Bound states of a waveguide link with two leads

· · A → · ·
B · C · · ·
D E F G H I
J · · · ↓ ·

The lettered columns are 3, 2, 2, 3, 1 and 2 wide, and the rows, from the top, 3, 2, 3 and 1 high. Each arrow continues its row or column to infinity. With hard walls, bound the eigenvalues λₙ of −∇² below the continuum.

Bounds are rounded outwards (lower ones down, upper ones up). Gaps and binding energies come from the printed numbers.

The leads are 1 and 3 wide, so the continuum's edge is π²/9 = 1.096623. Hersch's method gives each shared border its own number p, and adds p∫ψ² over that border to the energy on one side and −p∫ψ² on the other, which changes nothing in total. Each piece then separates into intervals with these Robin coefficients at their ends (∞ at walls), and λ₁ is at least the lowest piece's level. The table gives each interval's two coefficients and its ground state, with rounded constants and coordinates measured within the piece, and adds up the exact levels, each rounded down.

piece | x ends: ground state | y ends: ground state | level ≥
A | (∞, 0.48): sin(1.01x) | (−0.47, ∞): sinh(0.385(3−y)) | 1.015 − 0.149 = 0.866
B | (∞, ∞): sin(πx/3) | (−0.64, ∞): sinh(0.471(2−y)) | 1.096 − 0.223 = 0.873
C | (∞, ∞): sin(πx/2) | (−1.26, 0.47): cosh(1.27(2−y) + 0.39) | 2.467 − 1.607 = 0.860
D | (∞, 0.39): sin(0.694x) | (1.07, 0.64): sin(0.617y + 0.52) | 0.481 + 0.380 = 0.861
E | (−0.39, 0.06): cosh(0.487(2−x) + 0.12) | (∞, ∞): sin(πy/3) | −0.238 + 1.096 = 0.858
F | (−0.06, 0.48): cos(0.375x + 0.16) | (∞, 1.26): sin(0.849y) | 0.140 + 0.721 = 0.861
G | (−0.48, 0.41): cosh(0.484(3−x) + 1.2) | (∞, ∞): sin(πy/3) | −0.235 + 1.096 = 0.861
H | (−0.41, 0.64): sinh(0.173(1−x) + 0.28) | (3, ∞): sin(0.945(3−y)) | −0.031 + 0.893 = 0.862
I | (−0.64, ∞): sinh(0.471(2−x)) | (∞, ∞): sin(πy/3) | −0.223 + 1.096 = 0.873
J | (∞, ∞): sin(πx/3) | (∞, −1.07): sinh(0.461y) | 1.096 − 0.213 = 0.883

The lead at A, with p = −0.48, has π²/9 − 0.48² ≥ 0.866 and the lead at H, with p = −3, has π² − 3² ≥ 0.869. So λ₁ ≥ 0.858.

Cutting off a lead 1.5 widths down with a Robin wall of coefficient κ leaves a tail that costs at least its threshold minus κ². So λₙ is at least the smaller of that and the cut region's n-th level, which finite elements bound by Lehmann–Goerisch. The same functions, with tails that decay at the rate κ, give upper bounds. Binding is the edge minus the upper bound.

n | widest lead's κ | lower | upper | binding/edge | gap/binding
1 | 0.4027 | 0.934369 | 0.934400 | 14.8% | 0.019%

Neumann cuts at the arrows' tails (Robin ones in narrower leads) leave level 2 at or above 1.122, so exactly one level lies below the edge. The maps give the trial probabilities in percent (uncertified).

n = 1, with under 1% in the leads:
 ·  · <1  ·  ·  ·
 5  · <1  ·  ·  ·
54 23 12  4 <1 <1
 2  ·  ·  ·  ·  ·